Sturmian bounds for H₆⁵⁺ as a piece of the body-centred cubic lattice

Nuclei 1–6, each of charge 1, are fixed at (0,1,1), (1,0,0), (2,1,1), (2,3,1), (3,0,0) and (3,2,2), in units of 2/√3. An electron in ℝ³, at distances r₁, …, r₆ from them, has H = −½Δ − 1/r₁ − … − 1/r₆ in atomic units. We enclose its ground energy E.

Bounds are rounded outwards (lower ones down, upper ones up), and the ratios Mv/v up for E's lower bound and down for its upper one. Gaps and percentages of −E come from the printed bounds.

The point group is C₁, and no two sites are equivalent. The table gives the distances Rᵢⱼ, the potential of the other charges Zⱼ, and ⟨H⟩ (rounded up) in each nucleus's own 1s orbital. Distances, overlaps and matrices are shown rounded, but used unrounded.
site | to 1 | to 2 | to 3 | to 4 | to 5 | to 6 | Σ Zⱼ/Rᵢⱼ | 1s energy
1 | 0 | 2 | 2.31 | 3.27 | 3.83 | 3.83 | 1.76 | −2.21
2 | 2 | 0 | 2 | 3.83 | 2.31 | 4 | 1.94 | −2.37
3 | 2.31 | 2 | 0 | 2.31 | 2 | 2 | 2.37 | −2.75
4 | 3.27 | 3.83 | 2.31 | 0 | 3.83 | 2 | 1.76 | −2.21
5 | 3.83 | 2.31 | 2 | 3.83 | 0 | 3.27 | 1.76 | −2.21
6 | 3.83 | 4 | 2 | 2 | 3.27 | 0 | 1.82 | −2.25
Site 3 gives E ≤ −2.75, and merging all 6 units of charge gives E ≥ −18.

In the inner product of −½Δ + k²/2, k/rᵢ = Σₙ Pᵢₙ/n, where Pᵢₙ projects on the n² Sturmians of shell n about site i (hydrogen orbitals, all with exponent k). So H ≥ −k²/2 exactly when K = Σ ZᵢPᵢₙ/n is at most k (Birman–Schwinger). Past shell N, replacing 1/n by 1/(N+1) raises K and gives a lower bound on E, while replacing it by 0 gives an upper bound. As Σₙ Pᵢₙ = 1, either leaves a finite matrix.

For N = 1, K ≤ 3 + ½Σ ZᵢPᵢ₁, and that sum's nonzero eigenvalues are those of Mᵢⱼ = S(Rᵢⱼ)Zⱼ, with the overlap S(R) = (1+kR)e^(−kR). For a positive v, the top one lies between the least and greatest (Mv)ᵢ/vᵢ (Collatz–Wielandt). At k = 3.55, S(2) = 0.0067, S(2.31) = 0.0025 and the rest are under 0.0005. With v = 1 the greatest ratio is 1.026. So K ≤ 3 + 1.026/2 ≤ 3.55, and E ≥ −6.30125.
For the upper bound, K ≥ Σ ZᵢPᵢ₁. At k = 1.5, S(2) = 0.199, S(2.31) = 0.140, S(3.27) = 0.044, S(3.83) = 0.022 and S(4) = 0.017. Here are M and a v:
M | 1 | 2 | 3 | 4 | 5 | 6 | v | Mv/v
1 | 1 | 0.199 | 0.140 | 0.044 | 0.022 | 0.022 | 3 | 1.585
2 | 0.199 | 1 | 0.199 | 0.022 | 0.140 | 0.017 | 4 | 1.532
3 | 0.140 | 0.199 | 1 | 0.140 | 0.199 | 0.199 | 5 | 1.565
4 | 0.044 | 0.022 | 0.140 | 1 | 0.022 | 0.199 | 3 | 1.526
5 | 0.022 | 0.140 | 0.199 | 0.022 | 1 | 0.044 | 3 | 1.605
6 | 0.022 | 0.017 | 0.199 | 0.199 | 0.044 | 1 | 3 | 1.619
So K reaches 1.526 ≥ 1.5, and E ≤ −1.125.

More shells, with k tuned, give these bounds in interval arithmetic.
N | functions | tail 6/(N+1) | lower | upper | gap/(−E) | time
1 | 6 | 3 | −6.16 | −1.17 | 173% | 30 ms
2 | 30 | 2 | −3.73 | −1.75 | 69% | 30 ms
3 | 84 | 3/2 | −3.08 | −2.29 | 27% | 30 ms
4 | 180 | 6/5 | −2.95 | −2.67 | 9.7% | 50 ms
6 | 546 | 6/7 | −2.900 | −2.861 | 1.4% | 0.2 s
8 | 1224 | 2/3 | −2.892 | −2.874 | 0.63% | 1.5 s
9 | 1710 | 3/5 | −2.890 | −2.877 | 0.45% | 2.7 s
From N = 6 to 9 the gap falls like N^−2.7. The upper bound passes site 3's −2.75 by N = 6. An uncertified Ritz calculation in 294 Gaussians gives −2.885.

A cut only misprices the weight beyond it. Here, uncertified, are the N = 9 trial state's weights ⟨Pᵢₙ⟩ in percent, the Gaussians' ⟨1/rᵢ⟩ = −∂E/∂Zᵢ, and the same derivative of the N = 2 lower bound.
site | n=1 | 2 | 3 | 4 | 5 | 6 | n>6 | ⟨1/rᵢ⟩ | at N=2
1 | 4.2 | 12.8 | 28.1 | 32.2 | 16.1 | 3.4 | 3.2 | 0.472 | 0.969
2 | 10.1 | 21.5 | 31.4 | 23.6 | 8.3 | 2.5 | 2.6 | 0.584 | 1.16
3 | 47.7 | 34.9 | 13.0 | 3.0 | 0.5 | 0.3 | 0.6 | 1.04 | 1.50
4 | 3.5 | 10.9 | 25.2 | 31.8 | 19.2 | 5.5 | 3.9 | 0.447 | 0.934
5 | 5.3 | 15.8 | 32.2 | 31.1 | 11.2 | 1.8 | 2.6 | 0.507 | 1.01
6 | 5.2 | 14.3 | 27.9 | 29.2 | 15.3 | 4.6 | 3.5 | 0.488 | 1.02
So ⟨−½Δ⟩ ≈ −2.885 + 0.472 + 0.584 + 1.04 + 0.447 + 0.507 + 0.488 ≈ 0.65. Cutting only some sites from 6 shells to 2 drops the lower bound from −2.900 to −3.030 for {4} (4.5% of −E), −3.017 for {6} (4.1%), −3.014 for {1} (4.0%), −2.994 for {5} (3.3%), −2.983 for {2} (2.9%) and −2.914 for {3} (0.49%).

Changing the charge of {4}, at N = 6:
charge | E
0.25 | [−2.595, −2.561]
0.5 | [−2.692, −2.656]
0.75 | [−2.792, −2.755]
1 | [−2.900, −2.861]
1.25 | [−3.023, −2.977]
1.5 | [−3.201, −3.112]
E is concave in it, with slope −⟨1/r₄⟩. So the chords from 1 to 0.25 and 1.25 prove 0.35 ≤ ⟨1/r₄⟩ ≤ 0.648.